The saturation field of the spin-3/2 Ising–Heisenberg bond-alternating chain with single-ion anisotropy

Each cell n ∈ ℤ has spins aₙ and bₙ of length 3/2 (ħ = 1), and

H = H₀ − h Sᶻ_total, with H₀ = Σₙ [−aₙ·bₙ + bᶻₙaᶻₙ₊₁ + 2 [(aᶻₙ)² + (bᶻₙ)²]].

Bracket h_sat, the least h at which the polarized state is a ground state.

Upper bounds are rounded up, after adding a tiny safety margin.

The polarized state has ⟨H₀⟩ = −9/4 + 9/4 + 2 × 2 × 9/4 = 9 per cell. A magnon (one spin lowered by a step) of momentum k costs an eigenvalue of h + T, where the Hermitian matrix T has

T_aa = −4, T_bb = −4, T_ab = −1.5.

At every k, det(h + T) = (h − 5.5)(h − 2.5). The largest root in h is the same at every k (a flat band). Below it a magnon lowers the energy, so h_sat ≥ h₁ = 5.5.

For each spin let ν = s − Sᶻ and β = S⁺/√(2s). Then, summing the quadratic form over sites, H = const + β†(h + T)β + V, with

V = Σₙ [−ν(aₙ)ν(bₙ) + ν(bₙ)ν(aₙ₊₁) + (h + 2) ν(aₙ)(ν(aₙ) − 1)/3 + (h + 2) ν(bₙ)(ν(bₙ) − 1)/3].

At h = 5.5, with |A|² = A†A, β†(h + T)β = Σₙ [(1/2) |a⁺ₙ − b⁺ₙ|²]. Magnons attract through ν(aₙ)ν(bₙ), so h₁ might not suffice.

From above, H is the sum of the translates of

K = −a₁·b₁ + bᶻ₁aᶻ₂ + (aᶻ₁)² + (aᶻ₂)² + 2 (bᶻ₁)² − h[(1/2) (aᶻ₁ + aᶻ₂) + bᶻ₁],

whose polarized state lies below all its states with 1, 2, 3 and 4 magnons beyond h ≈ 7.00000, 5.403, 4.593 and 3.896 respectively (no larger number needs more than the highest of these), so h_sat ≤ 7.00001. Adding to K the best terms that cancel between translates gives 5.50001.

So 5.5 ≤ h_sat ≤ 5.50001, which is within 0.00001 of h₁. The upper bound comes from K with the best terms added, by a separate certificate that is not printed.

With coupling g on (aᶻₙ)² + (bᶻₙ)², the cluster a₁…a₃ confirms each h₁ as h_sat to 0.00001:

g | h₁ | reached at
0.5 | 2.5 | every k
1 | 3.5 | every k
3 | 7.5 | every k
4 | 9.5 | every k
6 | 13.5 | every k